Contact forces on a line: energy bounds for AAB, AAAB, AAAAB and AAAAAB with masses 1 : 4

Particles on a continuous line, at zero total momentum, have H = Σpᵢ²/2mᵢ − Σgᵢⱼ δ(xᵢ − xⱼ), with ħ = 1, masses m_A = 1 and m_B = 4, and couplings g_AA = 2 and g_AB = 1. Like particles are bosons. Bound the bottom E of the spectrum of AAB, AAAB, AAAAB and AAAAAB, and test its stability.

Bounds given as decimals are rounded outwards (lower ones down, upper ones up), and decimal values of ε down. Percentages come from the printed numbers.

Pairs. If the kinetic energy is shared out as Σaᵢⱼpᵢⱼ², with pᵢⱼ conjugate to xᵢ − xⱼ, each attractive pair contributes at least −g²/4a. With μ the reduced mass, the naive a = 1/[2μ(N − 1)], for N particles, drops the pairs' overall motion, and Hall and Post's a = (mᵢ + mⱼ)/(2μΣm) does not. Their optimized version also mixes spectators' momenta into each pᵢⱼ (particles are numbered alphabetically). Percentages are gaps to the best upper bound, relative to its size.
For AAB, the attractive pairs AA and AB get a = (1/2, 5/16) and E ≥ −2 + 2 × (−4/5) = −18/5 (51%), or a = (1/3, 25/48) and E ≥ −3 + 2 × (−12/25) = −99/25 (67%). With p₁₂ = (p₁ − p₂)/2 and p₁₃ = (p₁ − p₃)/2 − (1/16)p₂, the shares can be a = (0.7703, 0.3629), rounded down, and E ≥ −2.676 (13%).
For AAAB, the attractive pairs AA and AB get a = (1/3, 5/24) and E ≥ 3 × (−3) + 3 × (−6/5) = −63/5 (82%), or a = (2/7, 25/56) and E ≥ 3 × (−7/2) + 3 × (−14/25) = −609/50 (75%). With p₁₂ = (p₁ − p₂)/2 and p₁₄ = (p₁ − p₄)/2 − (1/12)(p₂ + p₃), the shares can be a = (0.54855, 0.26033), rounded down, and E ≥ −8.350 (20%).
For AAAAB, the attractive pairs AA and AB get a = (1/4, 5/32) and E ≥ 6 × (−4) + 4 × (−8/5) = −152/5 (101%), or a = (1/4, 25/64) and E ≥ 6 × (−4) + 4 × (−16/25) = −664/25 (76%). With p₁₂ = (p₁ − p₂)/2 and p₁₅ = (p₁ − p₅)/2 − (1/12)(p₂ + p₃ + p₄), the shares can be a = (0.4327, 0.1975), rounded down, and E ≥ −18.93 (25%).
For AAAAAB, the attractive pairs AA and AB get a = (1/5, 1/8) and E ≥ 10 × (−5) + 5 × (−2) = −60 (115%), or a = (2/9, 25/72) and E ≥ 10 × (−9/2) + 5 × (−18/25) = −243/5 (74%). With p₁₂ = (p₁ − p₂)/2 and p₁₆ = (p₁ − p₆)/2 − (1/10)(p₂ + p₃ + p₄ + p₅), the shares can be a = (0.35207, 0.16642), rounded down, and E ≥ −35.92 (29%).

Orderings. Cut space into the orderings of the particles, and split each contact's g into shares y and y′ for the two orderings that meet there. In one ordering, give the particles numbers u that step up by y from left to right. Completing the squares |∂ᵢΨ + 2mᵢuᵢΨ|², with Σmu shifted to 0, absorbs those shares and leaves the energy ε = −2[Σmu² − (Σmu)²/Σm], so E ≥ min ε. One choice is y = g/2. Another is Barta's, 2mᵢuᵢ = −∂ᵢ ln ψ for ψ = exp(−Σκᵢⱼ|xᵢ − xⱼ|) with κ = μg, and then ε is ψ's local energy. Mirror images are counted together.
For AAB, κ = 1 (AA) and 4/5 (AB).
ordering | ε for y = g/2 | 2mu from ψ | its ε
AAB | −11/3 | −9/5, 1/5, 8/5 | −49/25
ABA | −1 | −9/5, 0, 9/5 | −81/25
Halving is limited by AAB, where u = (0, 1, 3/2) and E ≥ −2[10 − 7²/6] = −11/3 (54%). Barta's choice is limited by ABA, and gives E ≥ −81/25 (36%).
For AAAB, κ = 1 (AA) and 4/5 (AB).
ordering | ε for y = g/2 | 2mu from ψ | its ε
AAAB | −82/7 | −14/5, −4/5, 6/5, 12/5 | −142/25
AABA | −34/7 | −14/5, −4/5, 4/5, 14/5 | −206/25
Halving is limited by AAAB, where u = (0, 1, 2, 5/2) and E ≥ −2[30 − 13²/7] = −82/7 (69%). Barta's choice is limited by AABA, and gives E ≥ −206/25 (19%).
For AAAAB, κ = 1 (AA) and 4/5 (AB).
ordering | ε for y = g/2 | 2mu from ψ | its ε
AAAAB | −26 | −19/5, −9/5, 1/5, 11/5, 16/5 | −314/25
AAABA | −14 | −19/5, −9/5, 1/5, 8/5, 19/5 | −82/5
AABAA | −10 | −19/5, −9/5, 0, 9/5, 19/5 | −442/25
Halving is limited by AAAAB, where u = (0, 1, 2, 3, 7/2) and E ≥ −2[63 − 20²/8] = −26 (72%). Barta's choice is limited by AABAA, and gives E ≥ −442/25 (17%).
For AAAAAB, κ = 1 (AA) and 4/5 (AB).
ordering | ε for y = g/2 | 2mu from ψ | its ε
AAAAAB | −430/9 | −24/5, −14/5, −4/5, 6/5, 16/5, 4 | −118/5
AAAABA | −30 | −24/5, −14/5, −4/5, 6/5, 12/5, 24/5 | −718/25
AAABAA | −190/9 | −24/5, −14/5, −4/5, 4/5, 14/5, 24/5 | −782/25
Halving is limited by AAAAAB, where u = (0, 1, 2, 3, 4, 9/2) and E ≥ −2[111 − 28²/9] = −430/9 (71%). Barta's choice is limited by AAABAA, and gives E ≥ −782/25 (12%).

Best shares. Maximizing min ε, with y + y′ ≥ g at each contact, is a convex problem, whose solution is rounded here. The last column compares its multipliers with the orderings' probabilities in the best one-term trial state, each rounded so that they add up to 1. For AAB:
ordering | y | ε | probability
AAB | 1, 0.225 | −2.402 | 0.616 / 0.667
ABA | 0.775, 0.775 | −2.403 | 0.384 / 0.333
So E ≥ −2.403, and with six decimals in y, E ≥ −2.402 (1.1%, 0.05 s).
For AAAB:
ordering | y | ε | probability
AAAB | 1, 1, −0.06 | −7.030 | 0.427 / 0.491
AABA | 1, 0.5, 1.06 | −6.995 | 0.573 / 0.509
So E ≥ −7.030, and with six decimals in y, E ≥ −7.010 (0.99%, 0.02 s).
For AAAAB:
ordering | y | ε | probability
AAAAB | 1, 1, 1, −0.357 | −15.23 | 0.318 / 0.382
AAABA | 1, 1, 0.214, 1.357 | −15.23 | 0.442 / 0.412
AABAA | 1, 0.786, 0.786, 1 | −15.24 | 0.240 / 0.206
So E ≥ −15.24, and with six decimals in y, E ≥ −15.23 (0.86%, 0.02 s).
For AAAAAB:
ordering | y | ε | probability
AAAAAB | 1, 1, 1, 1, −0.65 | −28.10 | 0.248 / 0.307
AAAABA | 1, 1, 1, −0.08, 1.65 | −27.97 | 0.353 / 0.340
AAABAA | 1, 1, 0.5, 1.08, 1 | −28.09 | 0.399 / 0.353
So E ≥ −28.10, and with six decimals in y, E ≥ −28.05 (0.68%, 0.02 s).

Upper bounds. The state exp(−Σ c × gap between neighbours) is continuous if each rate c depends only on the two groups that the gap separates, and an ordering then has weight Π1/c, as does its mirror image.
For AAB, ψ has c = 9/5 (A|AB) and 8/5 (B|AA), and the weighted mean of its ε gives E ≤ −153/65. Rates (1.8, 1.8) give −2.370, and a sum of six such terms gives −2.377 (0.2 s).
For AAAB, ψ has c = 14/5 (A|AAB), 12/5 (B|AAA) and 18/5 (AA|AB), and the weighted mean of its ε gives E ≤ −446/65. Rates (2.8, 2.9, 3.7) give −6.922, and a sum of six such terms gives −6.941 (2.7 s).
For AAAAB, ψ has c = 19/5 (A|AAAB), 16/5 (B|AAAA), 28/5 (AA|AAB) and 27/5 (AB|AAA), and the weighted mean of its ε gives E ≤ −194/13. Rates (3.7, 4, 5.7, 5.7) give −15.06, and a sum of six such terms gives −15.10 (1.7 s).
For AAAAAB, ψ has c = 24/5 (A|AAAAB), 4 (B|AAAAA), 38/5 (AA|AAAB), 36/5 (AB|AAAA) and 42/5 (AAA|AAB), and the weighted mean of its ε gives E ≤ −358/13. Rates (4.7, 5.2, 7.6, 7.9, 8.7) give −27.81, and a sum of six such terms gives −27.86 (4.0 s).

Result. The same method bounds the fragments, whose energies are the break-up thresholds. For AAB, −2.402 ≤ E ≤ −2.377. The thresholds obey E(AA) ≥ −1 and E(AB) ≥ −2/5, so AAB is stable by at least 1.3. For AAAB, −7.010 ≤ E ≤ −6.941. The thresholds obey E(AAA) ≥ −4.000, E(AAB) ≥ −2.402 and E(AB) + E(AA) ≥ −1.400, so AAAB is stable by at least 2.9. For AAAAB, −15.23 ≤ E ≤ −15.10. The thresholds obey E(AAAA) ≥ −10.00, E(AAAB) ≥ −7.01, E(AAA) + E(AB) ≥ −4.40 and E(AAB) + E(AA) ≥ −3.41, so AAAAB is stable by at least 5.1. For AAAAAB, −28.05 ≤ E ≤ −27.86. The thresholds obey E(AAAAA) ≥ −20.00, E(AAAAB) ≥ −15.23, E(AAAA) + E(AB) ≥ −10.40 and E(AAAB) + E(AA) ≥ −8.01, and the rest are no lower than the last, so AAAAAB is stable by at least 7.8.